Choosing moments to bound the energy of a C₁₂H₁₂ non-Kekulé diradical with one pentagon in the Hubbard model

The molecule is C₁₂H₁₂, with the SMILES [CH2]C([CH2])=CC1=CC(=C)C(C=C)=C1. Its 12 carbons, numbered in that order, have one π orbital each, and the 12 bonds are 1–2–3, 4–5–6–7–8, 9–10–11, 2–4, 5–12, 7–9 and 9–12. The Hamiltonian is H = −t Σ hᵢⱼ + U Σ nᵢ↑nᵢ↓, where hᵢⱼ = Σσ (c†ᵢσ cⱼσ + h.c.) hops along a bond. Here t = 1 and U = 1, so energies are in units of t.

E₀ is the lowest energy of this finite lattice model with 12 π electrons. Which of 10 families of constraints raise a lower bound on it most cheaply?

Bounds are rounded outwards (lower ones down, upper ones up). Unless stated otherwise, gaps and percentages come from the printed numbers.

The Hückel levels are −2.331, −1.824, −1.308, −1.090, −0.498, 0 (twice), 0.339, 1.036, 1.557, 2.047 and 2.072, so 12 free electrons leave an open shell, with two in the two orbitals at 0, at a total of −14.10. With the interaction, the best determinant found, with Sᶻ = 1, gives E₀ ≤ −11.3480, and a Lanczos vector of spin 1 over 853,776 determinants gives E₀ ≤ −11.5426. Their difference, 0.1946, serves as the correlation energy.

A ground state makes the matrix ⟨A†B⟩ positive semidefinite for A, B in any list of operators, and has ⟨A†(Σnᵢ − 12)⟩ = 0, so the least ⟨H⟩ under these conditions is a lower bound. The first list has 1, cᵢσ, nᵢ, nᵢ↑nᵢ↓, cᵢ↑cᵢ↓, the spins Sᵢ and their adjoints. Averaging over spin rotations and the symmetry (1↔3) leaves 413 unknown moments, and the bound is −14.0608. No state has the optimal moments found. They make atom 2 empty, single and double with probabilities p₀ = 0.000, p₁ = 1.000 and p₂ = 0.000, for which Cauchy–Schwarz limits √(⟨h₁₂⟩² + ⟨h₂₃⟩² + ⟨h₂₄⟩²) to √(8p₁)(√p₀ + √p₂) = 0.00, yet they have √(1.243² + 1.243² + 0.920²) = 1.98.

At atom 2 the equations of motion are
  [c₂↑, H] = −c₁↑ − c₃↑ − c₄↑ + n₂↓c₂↑,
  [n₂↓c₂↑, H] = n₂↓c₂↑ − (n₂↓c₁↑ − S⁻₂c₁↓ + c†₁↓c₂↑c₂↓) − (n₂↓c₃↑ − S⁻₂c₃↓ + c†₃↓c₂↑c₂↓) − (n₂↓c₄↑ − S⁻₂c₄↓ + c†₄↓c₂↑c₂↓).
They suggest some of these 10 candidates, each taken together with adjoints, spin-rotated images and i ↔ j:
- Hubbard operators: nᵢ↓cᵢ↑ on the 12 atoms
- bond hops: c†ᵢσ cⱼσ′ on the 12 bonds
- spin-dressed electrons: Sᶻᵢcⱼ↑ + S⁻ᵢcⱼ↓ on the 12 bonds
- charge-dressed electrons: nᵢcⱼ↑ on the 12 bonds
- exchange operators: Sᵢ·Sⱼ on the 12 bonds
- distant spin dressings: Sᶻᵢcₖ↑ + S⁻ᵢcₖ↓ on the 16 pairs i, k two bonds apart
- distant pair dressings: c†ₖ↓cᵢ↑cᵢ↓ on the 16 pairs i, k two bonds apart
- two-site density matrices: ρ ⪰ 0 on the 12 bonds
- three-site density matrices: ρ ⪰ 0 on the 16 connected triples
- stationarity conditions: ⟨[H, A†B]⟩ = 0, true of any eigenstate, for A and B of the form cᵢ↑ or nᵢ↓cᵢ↑

Each round tries every candidate left. The table gives the share of the remaining gap that it closes, and in brackets the moments that it adds. Of those that close at least 2% and a third of the round's largest share, the best per added moment is kept. A row ends when its family is kept, and too large means over 3500 moments. We stop after six rounds. Figures for sets whose bounds aren't printed use unrounded values.

candidate | round 1 | round 2 | round 3 | round 4 | round 5 | round 6
Hubbard operators | 86% (167) | 79% (134)
bond hops | 70% (531) | 56% (509) | 3% (509) | 4% (465) | 1% (402) | too large
spin-dressed electrons | 0% (442) | 53% (409) | 60% (609)
charge-dressed electrons | 55% (442) | 34% (409) | 15% (609) | 13% (951) | too large | too large
exchange operators | 0% (256) | 0% (256) | 0% (256) | 0% (256) | 0% (222) | 0% (178)
distant spin dressings | 0% (675) | 10% (675) | 53% (874) | 46% (1338)
distant pair dressings | 0.5% (630) | 4% (630) | 11% (865) | 5% (1333) | too large | too large
two-site density matrices | 33% (33)
three-site density matrices | 62% (1071) | 44% (1038) | 22% (994) | 21% (833) | 9% (775)
stationarity conditions | 0% (221) | 0.5% (210) | 7% (159) | 3% (159) | 1% (159) | 4% (128)

round | added | moments | largest block | seconds for the kept set | E₀ ≥ | gap/correlation energy
1 | two-site density matrices | 446 | 22 | 0.5 | −13.2293 | 867%
2 | Hubbard operators | 580 | 22 | 0.6 | −11.8924 | 180%
3 | spin-dressed electrons | 1189 | 44 | 1.6 | −11.6822 | 72%
4 | distant spin dressings | 2527 | 73 | 11 | −11.6181 | 39%
5 | three-site density matrices | 3302 | 73 | 29 | −11.6114 | 35%
6 | stationarity conditions | 3430 | 73 | 24 | −11.6087 | 34%

The spin-dressed electrons work together with the two-site density matrices: they raise the bound by under 0.001 in round 1, but by 0.895 in round 2. Once the Hubbard operators are in, the gain from bond hops falls from 0.945 to 0.011. Leaving one family out of the final set multiplies its gap by 1.00 (two-site density matrices), 3.5 (Hubbard operators), 2.0 (spin-dressed electrons), 1.54 (distant spin dressings), 1.13 (three-site density matrices) and 1.04 (stationarity conditions).

Here are some uncertified moments of the optima found, beside the symmetry-averaged trial state's. Some spin correlations are left out.

moment | round 1 | round 2 | round 6 | trial state
⟨n₁⟩ | 0.993 | 0.992 | 0.989 | 0.988
⟨n₂⟩ | 1.003 | 0.997 | 0.997 | 0.998
⟨n₄⟩ | 0.989 | 0.952 | 0.953 | 0.947
⟨n₅⟩ | 1.008 | 1.019 | 1.018 | 1.018
⟨n₆⟩ | 1.009 | 1.036 | 1.060 | 1.069
⟨n₇⟩ | 1.012 | 1.013 | 1.007 | 1.009
⟨n₈⟩ | 0.984 | 0.937 | 0.904 | 0.898
⟨n₁↑n₁↓⟩ | 0.048 | 0.082 | 0.120 | 0.125
⟨n₂↑n₂↓⟩ | 0.053 | 0.211 | 0.217 | 0.221
⟨n₄↑n₄↓⟩ | 0.044 | 0.116 | 0.154 | 0.168
⟨n₅↑n₅↓⟩ | 0.055 | 0.214 | 0.227 | 0.232
⟨n₆↑n₆↓⟩ | 0.055 | 0.156 | 0.208 | 0.230
⟨n₇↑n₇↓⟩ | 0.075 | 0.212 | 0.218 | 0.225
⟨n₈↑n₈↓⟩ | 0.061 | 0.096 | 0.121 | 0.133
⟨h₁₂⟩ | 1.204 | 1.217 | 1.204 | 1.205
⟨h₂₄⟩ | 1.013 | 0.936 | 0.943 | 0.945
⟨h₄₅⟩ | 1.189 | 1.187 | 1.198 | 1.202
⟨h₅₆⟩ | 1.058 | 1.103 | 1.137 | 1.137
⟨h₅,₁₂⟩ | 1.022 | 0.934 | 0.886 | 0.884
⟨h₆₇⟩ | 1.137 | 1.052 | 1.028 | 1.037
⟨h₇₈⟩ | 1.365 | 1.414 | 1.446 | 1.451
⟨S₁·S₂⟩ | – | – | −0.192 | −0.188
⟨S₂·S₄⟩ | – | – | −0.111 | −0.108
⟨S₄·S₅⟩ | – | – | −0.178 | −0.173
⟨S₅·S₆⟩ | – | – | −0.161 | −0.155
⟨S₅·S₁₂⟩ | – | – | −0.092 | −0.086
⟨S₆·S₇⟩ | – | – | −0.132 | −0.128

With the multipliers checked in interval arithmetic, the families kept give −11.6087 ≤ E₀ ≤ −11.5426. For other values of U, here is the bracket with the first list and Hubbard operators, and the share of it that one more family closes.

U | 2 | 4 | 8 | 16
E₀ ≤ | −9.439 | −6.492 | −3.718 | −1.937
E₀ ≥ | −10.197 | −7.781 | −5.064 | −2.848
bond hops | 3% | 6% | 5% | 3%
spin-dressed electrons | 58% | 57% | 60% | 64%
charge-dressed electrons | 16% | 18% | 19% | 16%
exchange operators | 0% | 0% | 0% | 0%
distant spin dressings | 43% | 32% | 21% | 11%
distant pair dressings | 6% | 2% | 0.5% | 0.1%
two-site density matrices | 0% | 0% | 0% | 0%
three-site density matrices | 22% | 26% | 33% | 38%
stationarity conditions | <0.1% | <0.1% | 0% | 0%